A quantum dot of 14 unit cubes in three layers

Layer 1:
· · · ·
· · · ·
A B · ·
· · · ·

Layer 2:
· C · ·
D E F G
H I J K
· · · ·

Layer 3:
· · · ·
· L · ·
· · M ·
· · N ·

Layers are stacked along z, with x to the right and y up the page. Bound the lowest eigenvalue λ of the continuum −∇² in the union of A to N, with ψ = 0 on its surface. Is the seven-point finite-difference eigenvalue a bound here?

Bounds are rounded outwards (lower ones down, upper ones up). Gaps come from the printed bounds.

Enlarging the dot lowers λ, so the enclosing 4×4×3 box gives λ ≥ π²(1/16 + 1/16 + 1/9) ≥ 2.330. The ball of the same volume 14, with a radius just under 1.4952, lies lower too (Faber–Krahn), so λ ≥ π²/1.4952² ≥ 4.414. Along a wall-to-wall chord of length ℓ, the kinetic energy is at least π²/ℓ² per unit probability. Summed over the axis-parallel chords through a point, 1/ℓ² is 1/16 + 1/9 + 1/4 = 61/144 in E and I; 1/16 + 1/4 + 1/4 = 9/16 in H and J; 1/16 + 1/4 + 1 = 21/16 in D, F, G and K; 1/4 + 1/4 + 1 = 3/2 in A, B and M; 1/9 + 1 + 1 = 19/9 in C; 1/4 + 1 + 1 = 9/4 in L and N. So λ ≥ 61π²/144 ≥ 4.180.

A plane section, which costs at least its own lowest level (certified separately), can replace two of the chords. Each cube then pays for its section and for the chord normal to it.

normal | sections and their lower bounds | a cheapest cube | λ ≥
x | BCEIL 7.68; FJMN 8.58; ADH 9.58; GK 12.33 | E: 7.68 + π²/16 | 8.29
y | ABHIJKM 4.65; DEFGL 8.03; C, N 19.73 | I: 4.65 + π²/9 | 5.74
z | CDEFGHIJK 2.88; AB, MN 12.33; L 19.73 | E: 2.88 + π²/4 | 5.34

The inscribed 4×2×1 box DEFGHIJK gives λ ≤ 21π²/16 ≤ 12.96. A better trial state mixes the normalized ground states of four boxes, each extended by zero: u₁ on DEFGHIJK (4×2×1, level 12.96), u₂ on ABHI (2×1×2, level 14.81), u₃ on EL (1×1×2, level 22.21) and u₄ on JM (1×1×2, level 22.21). Where they overlap, (∫uᵢuⱼ, ∫∇uᵢ·∇uⱼ) is (0.216, 1.21) for u₁u₂; (0.208, 1.16) for u₁u₃ and u₁u₄. These are rounded to the safe side, and ψ = 10u₁ + 5u₂ + u₃ + u₄ has ∫ψ² ≥ 156.92 and ∫|∇ψ|² ≤ 1878.07, so λ ≤ 11.97.

Hersch's method gives each shared face its own number p, and adds p∫ψ² over that face to the energy on one side and −p∫ψ² on the other, which changes nothing in total. Each cube then separates into intervals with these Robin coefficients at their ends (∞ at walls), and λ is at least the lowest cube's level. The table gives each interval's two coefficients and its ground state, with rounded constants and coordinates measured within the cube, and adds up the exact levels, each rounded down.

cube | x ends: ground state | y | z | level ≥
A | (∞, −0.7): sin(0.921x) | (∞, ∞): sin(πy) | (∞, −1.4): sinh(1.14z) | 0.84 + 9.86 − 1.31 = 9.39
B | (0.7, ∞): sin(1.92(1−x)) | (∞, ∞): sin(πy) | (∞, −2.1): sinh(2.03z) | 3.68 + 9.86 − 4.12 = 9.42
C | (∞, ∞): sin(πx) | (−3.2, ∞): sinh(3.19(1−y)) | (∞, ∞): sin(πz) | 9.86 − 10.18 + 9.86 = 9.54
D | (∞, −1.4): sinh(1.14x) | (−0.7, ∞): sin(0.921(1−y)) | (∞, ∞): sin(πz) | −1.31 + 0.84 + 9.86 = 9.39
E | (1.4, 1.2): cos(1.46x − 0.77) | (−0.2, 3.2): sin(1.06(1−y) + 0.32) | (∞, 3.2): sin(2.48z) | 2.11 + 1.13 + 6.15 = 9.39
F | (−1.2, 1.5): sinh(1.17(1−x) + 1.0) | (−0.7, ∞): sin(0.921(1−y)) | (∞, ∞): sin(πz) | −1.38 + 0.84 + 9.86 = 9.32
G | (−1.5, ∞): sinh(1.29(1−x)) | (−0.5, ∞): sin(1.17(1−y)) | (∞, ∞): sin(πz) | −1.66 + 1.35 + 9.86 = 9.55
H | (∞, −0.6): sin(1.05x) | (∞, 0.7): sin(1.92y) | (1.4, ∞): sin(2.15(1−z)) | 1.10 + 3.68 + 4.61 = 9.39
I | (0.6, 0.7): cos(1.08x − 0.51) | (∞, 0.2): sin(1.69y) | (2.1, ∞): sin(2.31(1−z)) | 1.16 + 2.85 + 5.33 = 9.34
J | (−0.7, 2): sinh(0.264(1−x) + 0.13) | (∞, 0.7): sin(1.92y) | (∞, 2.6): sin(2.40z) | −0.07 + 3.68 + 5.74 = 9.35
K | (−2, ∞): sinh(1.92(1−x)) | (∞, 0.5): sin(1.84y) | (∞, ∞): sin(πz) | −3.67 + 3.37 + 9.86 = 9.56
L | (∞, ∞): sin(πx) | (∞, ∞): sin(πy) | (−3.2, ∞): sinh(3.19(1−z)) | 9.86 + 9.86 − 10.18 = 9.54
M | (∞, ∞): sin(πx) | (3.2, ∞): sin(2.48(1−y)) | (−2.6, ∞): sinh(2.57(1−z)) | 9.86 + 6.15 − 6.61 = 9.40
N | (∞, ∞): sin(πx) | (∞, −3.2): sinh(3.19y) | (∞, ∞): sin(πz) | 9.86 − 10.18 + 9.86 = 9.54

Hence λ ≥ 9.32, set by F, which beats the planes' 8.29. Subdividing tightens this. Each row below uses the optimal p on its grid for the lower bound, and Rayleigh–Ritz with piecewise triquadratic functions for the upper one. Graded parts grow as 1:3:5 from both ends.

parts per side | numbers p | functions | lower | upper | gap/upper | time
1 | 17 | 35 | 9.39 | 11.05 | 15% | 20 ms
2 equal | 236 | 543 | 9.85 | 10.84 | 9.1% | 50 ms
4 equal | 2288 | 5663 | 10.26 | 10.73 | 4.4% | 0.6 s
4 graded | 2288 | 5663 | 10.38 | 10.71 | 3.1% | 0.6 s
6 graded | 8172 | 20735 | 10.52 | 10.69 | 1.6% | 4.8 s

On a box, the seven-point Laplacian always underestimates λ. On this region it gives, in floating point:

spacing | inner points | eigenvalue | verdict
1/2 | 35 | 10.35 | too low
1/3 | 188 | 10.81 | too high
1/4 | 543 | 10.88 | too high
1/6 | 2195 | 10.86 | too high
1/8 | 5663 | 10.82 | too high

It errs on both sides, so it is no bound of either kind.